Where Temple's bound loses for ³Σ⁺ and ³Π in LiHe₂H⁶⁺ (line with spacings R, 2R and R, R = 1.25 bohr)

Two electrons move in the continuum around fixed nuclei: Li, H, He(1) and He(2) lie on a line in that order, with spacings R, 2R and R, where R = 1.25. In atomic units Ĥ = h₁ + h₂ + 1/r₁₂, with h = −∇²/2 − 3/r_Li − 1/r_H − 2/r_He(1) − 2/r_He(2). Energies omit the nuclear repulsion, 3/1.25 + 4/1.25 + 2/2.5 + 2/3.75 + 6/3.75 + 6/5 ≈ 9.733. The point group is C∞v, of whose rotations about the z axis only multiples of 45° are used to sort the states. In each of the sectors ³Σ⁺ (totally symmetric) and ³Π (transforming like x), the levels are E₀ ≤ E₁ ≤ …, with each multiplet counted once. How is a trial function's residual spread over kinetic energy, and what does weighting it gain?

Bounds are rounded outwards (lower ones and ρ down, upper ones up), and gaps and percentages come from the printed numbers. Gaps, w and w·m are rounded up, and shares of ‖r‖² down.

Certified lower bounds on the levels of h include −6.265 (1σ), −5.024 (2σ), −3.846 (3σ), −3.524 (4σ), −2.752 (1π), −2.613 (2π) and −2.060 (3π). Their sums bound the levels of Ĥ, as the repulsion is positive. Bazley's projection, 1/r₁₂ ≥ (Q r₁₂ Q)⁻¹ with Q spanned by the pairs of 32 orbitals, restores part of it:

sector | some low configurations without repulsion | Bazley's E₀ ≥ | Bazley's E₁ ≥
³Σ⁺ | 1σ 2σ −11.289, 1σ 3σ −10.111, 1σ 4σ −9.789 | −11.046 | −9.857
³Π | 1σ 1π −9.017, 1σ 2π −8.878, 1σ 3π −8.325 | −8.683 | −8.333

For a normalized ψ of K symmetrized correlated Gaussians, λ = ⟨Ĥ⟩ is an upper bound and r = (Ĥ − λ)ψ is the residual. If λ < ρ ≤ E₁, then (Ĥ − E₀)(Ĥ − ρ) ≥ 0, which gives Temple's E₀ ≥ λ − ‖r‖²/(ρ − λ). Even with half its kinetic energy, h is certified to stay above −14. So with T the electrons' kinetic energy and any s > 0, Ĥ + c ≥ (T + s)/2 for c = 28 + s/2. Dividing the product by Ĥ + c discounts the residual's short wavelengths, and gives the weighted bound E₀ ≥ λ − μ(ρ + c)/(ρ − λ) for a certified μ ≥ 2⟨r|(T + s)⁻¹|r⟩. Both norms are rounded up far enough to cover the rounding of λ.

Both norms come from m(t) = ⟨r|exp(−tT)|r⟩, in which kinetic energies above about 1/t are damped: ‖r‖² = m(0), and μ must be at least 2∫exp(−st)m(t)dt over t > 0. That integrand is convex, so trapezoids overestimate it, and any μ ≥ Σ w·m will do. The weight w is exp(−st) times the lengths of the intervals beside t, with 2/s for the unbounded one. Each sector's first table has m for several bases, and that sum for the largest, all rounded up. Its second compares some smaller bases' gaps with their error, estimated by the height δ of their λ above the best one.

³Σ⁺ has ρ = −9.857, s = 10 and c = 33:

t | m, K = 16 | m, K = 64 | m, K = 256 | w | w·m
0 | 11.1 | 1.97 | 0.356 | 1.00×10⁻⁶ | 3.56×10⁻⁷
1×10⁻⁶ | not computed | not computed | 0.0307 | 5.00×10⁻⁶ | 1.54×10⁻⁷
5×10⁻⁶ | not computed | not computed | 0.00775 | 1.90×10⁻⁵ | 1.48×10⁻⁷
2×10⁻⁵ | not computed | 0.380 | 0.00272 | 9.50×10⁻⁵ | 2.59×10⁻⁷
0.0001 | 5.36 | 0.127 | 0.000854 | 0.000480 | 4.10×10⁻⁷
0.0005 | 2.38 | 0.0377 | 0.000254 | 0.00190 | 4.83×10⁻⁷
0.002 | 0.903 | 0.0127 | 8.59×10⁻⁵ | 0.00932 | 8.01×10⁻⁷
0.01 | 0.200 | 0.00289 | 2.01×10⁻⁵ | 0.0435 | 8.75×10⁻⁷
0.05 | 0.0327 | 0.000518 | 2.83×10⁻⁶ | 0.116 | 3.29×10⁻⁷
0.2 | 0.00502 | 8.41×10⁻⁵ | 2.90×10⁻⁷ | 0.0474 | 1.38×10⁻⁸

The sum is at most 3.83×10⁻⁶. With μ = 3.83×10⁻⁶ and λ = −11.0335397 the gap is 3.83×10⁻⁶·23.143/1.1765397 ≤ 0.0000754, against Temple's 0.356/1.1765397 ≤ 0.303. So E₀ ∈ [−11.0336151, −11.0335397].

K | λ | δ | ‖r‖² | μ | Temple gap/δ | weighted gap/δ
1 | −9.918 | 1.12 | 27.8 | 1.18 | 407 | 400
2 | −10.472 | 0.562 | 27.6 | 0.558 | 80 | 37
4 | −10.789 | 0.245 | 27.9 | 0.406 | 122 | 41
8 | −10.961 | 0.0725 | 20.1 | 0.137 | 251 | 40
16 | −11.018 | 0.0155 | 11.1 | 0.0294 | 617 | 38

³Π has ρ = −8.333, s = 10 and c = 33 (its Gaussians also reach ³Φ, which Bazley's bound puts above −7.825):

t | m, K = 16 | m, K = 64 | m, K = 256 | w | w·m
0 | 6.78 | 1.59 | 0.386 | 5.00×10⁻⁶ | 1.93×10⁻⁶
5×10⁻⁶ | not computed | not computed | 0.0167 | 2.00×10⁻⁵ | 3.34×10⁻⁷
2×10⁻⁵ | not computed | 0.196 | 0.00813 | 9.50×10⁻⁵ | 7.73×10⁻⁷
0.0001 | 2.18 | 0.0721 | 0.00353 | 0.000480 | 1.70×10⁻⁶
0.0005 | 0.650 | 0.0255 | 0.00141 | 0.00190 | 2.68×10⁻⁶
0.002 | 0.264 | 0.00925 | 0.000582 | 0.00932 | 5.43×10⁻⁶
0.01 | 0.0894 | 0.00271 | 0.000206 | 0.0435 | 8.97×10⁻⁶
0.05 | 0.0200 | 0.000631 | 5.16×10⁻⁵ | 0.116 | 5.99×10⁻⁶
0.2 | 0.00399 | 0.000103 | 8.92×10⁻⁶ | 0.0474 | 4.23×10⁻⁷

The sum is at most 2.83×10⁻⁵. With μ = 2.83×10⁻⁵ and λ = −8.67324 the gap is 2.83×10⁻⁵·24.667/0.34024 ≤ 0.00206, against Temple's 0.386/0.34024 ≤ 1.14. So E₀ ∈ [−8.67530, −8.67324].

K | λ | δ | ‖r‖² | μ | Temple gap/δ | weighted gap/δ
2 | −8.439 | 0.234 | 23.3 | 0.292 | 939 | 290
4 | −8.588 | 0.0852 | 16.5 | 0.0924 | 759 | 105
8 | −8.640 | 0.0332 | 9.09 | 0.0308 | 892 | 75

At most 2.72 m(t) of ‖r‖² can lie at kinetic energies T < 1/t, so the rest lies higher. That share is shown for the largest basis, using a lower bound on its ‖r‖². The table also gives the factors by which the error and the two norms fall as K grows, and the enclosure's width relative to the ionization energy (the ion's ground energy, from a separate trial function, less this level's upper bound: −6.257 + 11.033 = 4.776 for ³Σ⁺, −6.257 + 8.673 = 2.416 for ³Π).

sector | share of ‖r‖² | K | δ falls by | μ by | ‖r‖² by | width | seconds for the largest basis
³Σ⁺ | 1 − 2.72·0.0307/0.355 ≥ 76% at T > 1000000 | 4 → 16 | 16 | 14 | 2.5 | 0.0016% | 49
³Π | 1 − 2.72·0.0167/0.385 ≥ 88% at T > 200000 | 2 → 8 | 7.0 | 9.5 | 2.6 | 0.085% | 81